Sharing the kinetic energy among the terms of the potential 2√r + 0.5r⁴ + r⁶ in four dimensions

In the continuum in four dimensions, H = −∇² + V(r) (ħ = 1, mass ½), with V(r) = 2√r + 0.5r⁴ + r⁶. Bound the lowest level E for ℓ = 0, ℓ = 2 and ℓ = 4 by splitting H into three one-term problems. Errors, in brackets, are relative to the kinetic energy.

Bounds are rounded outwards (lower ones down, upper ones up), and the scaled levels ε are rounded down. Errors come from the printed numbers.

Give each term a share x of T = −∇². The lowest level of a sum is at least the sum of the lowest levels, which by scaling are 2^(4/5) x^(1/5) ε for 2√r, 0.5^(1/3) x^(2/3) ε for 0.5r⁴ and x^(3/4) ε for r⁶. Each ε is the level for coefficients of unit size. It depends on λ, where the centrifugal term is (λ² − ¼)/r². Validated node counts bound ε from below. The best shares make ⟨T⟩ equal in the pieces' own ground states. Next, λ²/r² can have its own shares y, so that a piece's kinetic part is proportional to x(−d²/dr² − 1/(4r²)) + yλ²/r², and its own λ is λ√(y/x). The best y make the pieces agree on ⟨1/r²⟩ too. Moments are uncertified, as is a piece's slack, which is its energy in the true state minus its lowest level. Errors are measured from the middle of the true level's interval.

For ℓ = 0, λ = 1, and the true level has 8.6214 < E < 8.6215, ⟨T⟩ ≈ 5.11 and ⟨1/r²⟩ ≈ 2.30. With ε = 2.08626, 5.39422 and 6.29849, equal shares give 2.916 + 2.058 + 2.763, or E ≥ 7.73 (17%), and ⟨T⟩ ≈ 1.75, 4.12 and 6.22. Shares 0.0875, 0.175 and 0.7375 give 2.2315 + 1.3395 + 5.0125, or E ≥ 8.583 (0.75%), with ⟨T⟩ ≈ 5.10, 5.10 and 5.10, and ⟨1/r²⟩ ≈ 2.82, 2.35 and 2.23. With both kinds of share:
term | x | y | own λ | ε | level | ⟨1/r²⟩ | share of slack
2√r | 0.056 | 0.127 | 1.5059 | 2.30286 | 2.2528 | 2.31 | 77%
0.5r⁴ | 0.17 | 0.182 | 1.0347 | 5.50949 | 1.3419 | 2.31 | 10%
r⁶ | 0.774 | 0.691 | 0.94486 | 6.07184 | 5.0104 | 2.31 | 13%
This sums to E ≥ 8.605 (0.32%), so y removes 57% of the error. The radial function exp(−½(r/b)²) has ⟨H⟩ ≈ 2/b² + 2.26601√b + 3b⁴ + 24b⁶. At b = 0.616 that is 5.271 + 1.778 + 0.432 + 1.311, so E ≤ 8.80 (3.5%). The radial function exp(−½(r/b)^2.6) has ⟨H⟩ ≈ 3.10952/b² + 2.06024√b + 1.21026b⁴ + 5.58796b⁶. At b = 0.78 that is 5.1110 + 1.8196 + 0.4480 + 1.2584, so E ≤ 8.637 (0.30%).

For ℓ = 2, λ = 3, and the true level has 19.18572 < E < 19.18573, ⟨T⟩ ≈ 12.7 and ⟨1/r²⟩ ≈ 0.987. With ε = 2.81186, 12.8431 and 16.0508, equal shares give 3.93 + 4.90 + 7.04, or E ≥ 15.8 (27%), and ⟨T⟩ ≈ 2.36, 9.80 and 15.8. Shares 0.0406, 0.153 and 0.8064 give 2.5794 + 2.9160 + 13.6587, or E ≥ 19.154 (0.25%), with ⟨T⟩ ≈ 12.7, 12.7 and 12.7, and ⟨1/r²⟩ ≈ 1.11, 1.01 and 0.976. With both kinds of share:
term | x | y | own λ | ε | level | ⟨1/r²⟩
2√r | 0.019 | 0.0504 | 4.8861 | 3.30402 | 2.60386 | 0.987
0.5r⁴ | 0.14 | 0.161 | 3.2171 | 13.7371 | 2.93971 | 0.986
r⁶ | 0.841 | 0.7886 | 2.9050 | 15.5264 | 13.63540 | 0.987
This sums to E ≥ 19.1789 (0.054%), so y removes 78% of the error. The radial function r² exp(−½(r/b)^2.7) has ⟨H⟩ ≈ 7.52876/b² + 2.38217√b + 2.78591b⁴ + 16.4688b⁶. At b = 0.769 that is 12.7312 + 2.0890 + 0.9743 + 3.4058, so E ≤ 19.201 (0.12%).

For ℓ = 4, λ = 5, and the true level has 32.15497 < E < 32.15498, ⟨T⟩ ≈ 22.2 and ⟨1/r²⟩ ≈ 0.702. With ε = 3.33036, 21.59 and 28.3157, equal shares give 4.65 + 8.24 + 12.42, or E ≥ 25.3 (31%), and ⟨T⟩ ≈ 2.79, 16.5 and 27.9. Shares 0.025, 0.136 and 0.839 give 2.7727 + 4.5318 + 24.8227, or E ≥ 32.127 (0.13%), with ⟨T⟩ ≈ 22.2, 22.2 and 22.2, and ⟨1/r²⟩ ≈ 0.765, 0.716 and 0.698. With both kinds of share:
term | x | y | own λ | ε | level | ⟨1/r²⟩
2√r | 0.01 | 0.0291 | 8.5294 | 4.02826 | 2.79217 | 0.702
0.5r⁴ | 0.12 | 0.142 | 5.4391 | 23.6509 | 4.56694 | 0.702
r⁶ | 0.87 | 0.8289 | 4.8805 | 27.521 | 24.79155 | 0.702
This sums to E ≥ 32.1506 (0.020%), so y removes 84% of the error. The radial function r⁴ exp(−½(r/b)^2.7) has ⟨H⟩ ≈ 12.3459/b² + 2.59096√b + 4.91112b⁴ + 36.1149b⁶. At b = 0.746 that is 22.1843 + 2.2378 + 1.5210 + 6.2247, so E ≤ 32.168 (0.059%).